A one-dimensional mixture of three Bose gases and one Fermi gas with contact repulsion

Spinless particles fill an infinite line, with ħ = 1, total density 1 and pair potentials λc δ(x − x′). We bound the ground-state energy per particle, E, at λ = 0.02, 0.1, 1 and 2.

Species | Density | Mass | c with A | c with B | c with C | c with D
A (boson) | 0.4 | 1 | 4 | 1 | 0 | 0
B (boson) | 0.3 | 4 | 1 | 5 | 2 | 4
C (boson) | 0.2 | 1 | 0 | 2 | 4 | 3
D (fermion) | 0.1 | 1 | 0 | 4 | 3 | –

Bounds on E and e(γ) are rounded outwards (lower ones down, upper ones up). Gaps come from the printed numbers.

A Lieb–Liniger gas of density n, inverse mass μ and coupling g has the energy density μn³e(γ)/2, with γ = g/(μn). Here e rises from γ at weak coupling to π²/3, and is enclosed from its integral equation, at the unrounded γ. The lowest state of any symmetry is bosonic, so this is a lower bound for any set of species that share μ and g. Split H into such pieces, where the μ's of those that hold a species add to at most its 1/mass, and the g's of those that hold a pair to at most its λc. The pieces' energies add to a lower bound. Like fermions never meet, so their coupling counts as ∞.

λ | Piece | n | μ | g | γ | e(γ) ≥ | Energy
0.02 | BCD | 0.6 | 0.11 | 0.04 | 0.606 | 0.4293 | 0.005100
0.02 | AB | 0.7 | 0.073 | 0.02 | 0.391 | 0.2973 | 0.003722
0.02 | BD | 0.4 | 0.065 | 0.04 | 1.54 | 0.8778 | 0.001826
0.02 | CD | 0.3 | 0.075 | 0.02 | 0.889 | 0.5835 | 0.000591
0.02 | A | 0.4 | 0.927 | 0.06 | 0.162 | 0.1358 | 0.004028
0.02 | C | 0.2 | 0.815 | 0.02 | 0.123 | 0.1054 | 0.000344
0.02 | D | 0.1 | 0.75 | ∞ | ∞ | 3.289 | 0.001233
So E ≥ 0.01684.
0.1 | BCD | 0.6 | 0.13 | 0.2 | 2.56 | 1.230 | 0.01727
0.1 | AB | 0.7 | 0.077 | 0.1 | 1.86 | 0.9989 | 0.01319
0.1 | BD | 0.4 | 0.043 | 0.2 | 11.6 | 2.414 | 0.00332
0.1 | CD | 0.3 | 0.31 | 0.1 | 1.08 | 0.6754 | 0.00283
0.1 | A | 0.4 | 0.923 | 0.3 | 0.813 | 0.5437 | 0.01606
0.1 | C | 0.2 | 0.56 | 0.1 | 0.893 | 0.5855 | 0.00131
0.1 | D | 0.1 | 0.517 | ∞ | ∞ | 3.289 | 0.00085
So E ≥ 0.0548.
1 | BCD | 0.6 | 0.094 | 1 | 17.7 | 2.663 | 0.0270
1 | AB | 0.7 | 0.156 | 1 | 9.16 | 2.247 | 0.0601
1 | CD | 0.3 | 0.906 | 1.97 | 7.25 | 2.069 | 0.0253
1 | A | 0.4 | 0.844 | 3 | 8.89 | 2.225 | 0.0601
So E ≥ 0.172. Unused coupling: BB 3, BC 1, BD 3, CC 1.03, CD 0.03.
2 | BCD | 0.6 | 0.043 | 1 | 38.8 | 2.975 | 0.0138
2 | AB | 0.7 | 0.207 | 2 | 13.8 | 2.522 | 0.0895
2 | CD | 0.3 | 0.957 | 4.99 | 17.4 | 2.653 | 0.0343
2 | A | 0.4 | 0.793 | 6 | 18.9 | 2.696 | 0.0684
So E ≥ 0.206. Unused coupling: BB 7, BC 3, BD 7, CC 2.01, CD 0.01.

From above, a group of species shares one Lieb–Liniger wavefunction, with μ averaged over its particles and g over its pairs. Groups that overlap are independent, and add the mean field λc n n′ for each two of their species. Separate domains divide the line; n is then the density inside one, and its energy is weighted by its share.

λ | Group | Domain (share) | n | μ | g | γ | e(γ) ≤ | Energy
0.02 | A | 1 (1) | 0.4 | 1 | 0.08 | 0.200 | 0.16463 | 0.005268
0.02 | B | 1 (1) | 0.3 | 0.25 | 0.1 | 1.33 | 0.79245 | 0.002675
0.02 | C | 1 (1) | 0.2 | 1 | 0.08 | 0.400 | 0.30292 | 0.001212
0.02 | D | 1 (1) | 0.1 | 1 | ∞ | ∞ | 3.2899 | 0.001645
Mean field adds 0.008400, so E ≤ 0.01920.
0.1 | A | 1 (1) | 0.4 | 1 | 0.4 | 1.00 | 0.6393 | 0.02046
0.1 | B | 1 (1) | 0.3 | 0.25 | 0.5 | 6.67 | 2.004 | 0.00676
0.1 | C | 1 (1) | 0.2 | 1 | 0.4 | 2.00 | 1.051 | 0.00420
0.1 | D | 1 (1) | 0.1 | 1 | ∞ | ∞ | 3.290 | 0.00165
Mean field adds 0.04200, so E ≤ 0.0751.
1 | A | 1 (0.69) | 40/69 | 1 | 4 | 6.90 | 2.032 | 0.1366
1 | CD | 1 (0.69) | 10/23 | 1 | ∞ | ∞ | 3.290 | 0.0933
1 | B | 2 (0.31) | 30/31 | 0.25 | 5 | 20.7 | 2.740 | 0.0962
So E ≤ 0.327.
2 | A | 1 (0.7) | 4/7 | 1 | 8 | 14.0 | 2.532 | 0.1654
2 | CD | 1 (0.7) | 3/7 | 1 | ∞ | ∞ | 3.290 | 0.0906
2 | B | 2 (0.3) | 1 | 0.25 | 10 | 40.0 | 2.985 | 0.1119
So E ≤ 0.368.

Method | λ = 0.02 | λ = 0.1 | λ = 1 | λ = 2
E ≥, pieces of one species (0.03 s per λ) | 0.01079 | 0.0330 | 0.096 | 0.111
E ≥, pieces of up to two species (0.08 s) | 0.01548 | 0.0503 | 0.167 | 0.205
E ≥, pieces of up to three species (0.09 s) | 0.01684 | 0.0548 | 0.172 | 0.206
E ≥, pieces of up to four species (0.09 s) | 0.01684 | 0.0548 | 0.172 | 0.206
E ≤, all independent | 0.01920 | 0.0751 | 0.517 | 0.952
E ≤, one group | 1.27483 | 1.2749 | 1.275 | 1.275
E ≤, all apart | 0.05975 | 0.1881 | 0.690 | 0.862
E ≤, best grouping | 0.01920 | 0.0751 | 0.327 | 0.368
best gap/upper bound | 12% | 27% | 47% | 44%